Relaxation rate of a birth–death process with division

A count n = 0, 1, 2, … rises by one at rate b(n) = 6 + 2n (inflow + division) and falls by one at rate d(n) = 12n/(n + 3) + 0.25n(n + 3) (Michaelis–Menten removal + recombination with an excess partner). Bound the generator's gap Δ, with no cut-off on n.

Bounds are rounded outwards (lower ones down, upper ones up), and the constant B in Hardy's inequality is rounded up. Percentages come from the printed bounds.

For any observable f, the differences f(n+1) − f(n) decay under a tridiagonal matrix whose row n is −d(n), a(n) = b(n) + d(n+1), −b(n+1). Constants drop out, so its lowest level is Δ. A positive trial vector with successive ratios v(n) gives Chen's Barta-type bound Δ ≥ inf κ(n), κ = a(n) − d(n)/v(n−1) − b(n+1)v(n).
With v = 1, κ = (n³ + 5n² − 2n + 48)/[2(n + 3)(n + 4)], and runs 2, 1.3, 1.2, 19/14, 23/14, 2, …. Its least value is at n = 2, so Δ ≥ 6/5.

From π(n+1)/π(n) = b(n)/d(n+1), the equilibrium π runs 0.0964, 0.1446, 0.1585, 0.1510, 0.1307, 0.1046, 0.0778, 0.0541, 0.0352, 0.0215, 0.0124, 0.0067, 0.0034, …, with median 3. Hardy's inequality gives Δ ≥ 1/(4B), where B is the largest product of a tail's probability and the resistance Σ1/(πb) between it and the median. From the unrounded π, the largest on each side are 0.241 × 1.50 for n ≤ 1 and 0.214 × 1.70 for n ≥ 6. So Δ ≥ 1/(4 × 0.364) ≥ 0.686.

To force κ ≥ x, take p(n) = b(n+1)v(n) from the pivots p(n) = a(n) − x − b(n)d(n)/p(n−1):
n | b | d | a | p at x = 1.86, rounded down | at 1.87, up
0 | 6 | 0 | 10 | 8.14 | 8.13
1 | 8 | 4 | 15.3 | 9.508 | 9.494
2 | 10 | 7.3 | 20.5 | 10.96 | 10.95
3 | 12 | 10.5 | 181/7 | 12.5 | 12.49
4 | 14 | 97/7 | 31.5 | 14.12 | 14.1
5 | 16 | 17.5 | 37.5 | 15.8 | 15.78
6 | 18 | 21.5 | 43.9 | 17.54 | 17.51
7 | 20 | 25.9 | 558/11 | 19.33 | 19.28
8 | 22 | 338/11 | 58 | 21.16 | 21.07
9 | 24 | 36 | 1709/26 | 23.03 | 22.86
10 | 26 | 1085/26 | 1035/14 | 24.95 | 24.6
11 | 28 | 671/14 | 82.6 | 26.95 | 26.18
12 | 30 | 54.6 | 91.75 | 29.11 | 27.32
13 | 32 | 61.75 | 3447/34 | 31.64 | 27.19
14 | 34 | 2359/34 | 111.5 | 35.08 | 22.88
15 | 36 | 77.5 | 2320/19 | 40.71 | −1.705
16 | 38 | 1636/19 | 133.2 | – | –
As p(15) ≥ b(16), continue with v = 1. Then κ(16 + j) − 1.86 ≥ (25j³ + 1232j² + 19523j + 99460)/[50(j + 19)(j + 20)] ≥ 0, so Δ ≥ 1.86. The pivot −1.705 shows that a finite block has a level at or below 1.87, so Δ ≤ 1.87.

The same two tests, with x optimized:
pivots kept | tail v | Δ ≥ | Δ ≤ | width over the best upper bound | seconds
3 | 1 | 1.35 | 4.68 | 179% | 0.1
6 | 1 | 1.53 | 2.65 | 60% | 0.1
9 | 1 | 1.784 | 2.06 | 15% | 0.1
12 | 1 | 1.8536 | 1.896 | 2.3% | 0.1
15 | 1 | 1.86248 | 1.8665 | 0.22% | 0.1
18 | 1 | 1.86314 | 1.86339 | 0.013% | 0.1
21 | 1 | 1.86317 | 1.86319 | 0.0011% | 0.1

So 1.86317 ≤ Δ ≤ 1.86319, a width of 0.0011% of the upper bound. Hardy reaches 37% of that bound, and v = 1 reaches 64%. The test function n has ⟨b⟩/Var n ≈ 13.12/6.726, about 1.05 times that bound (uncertified).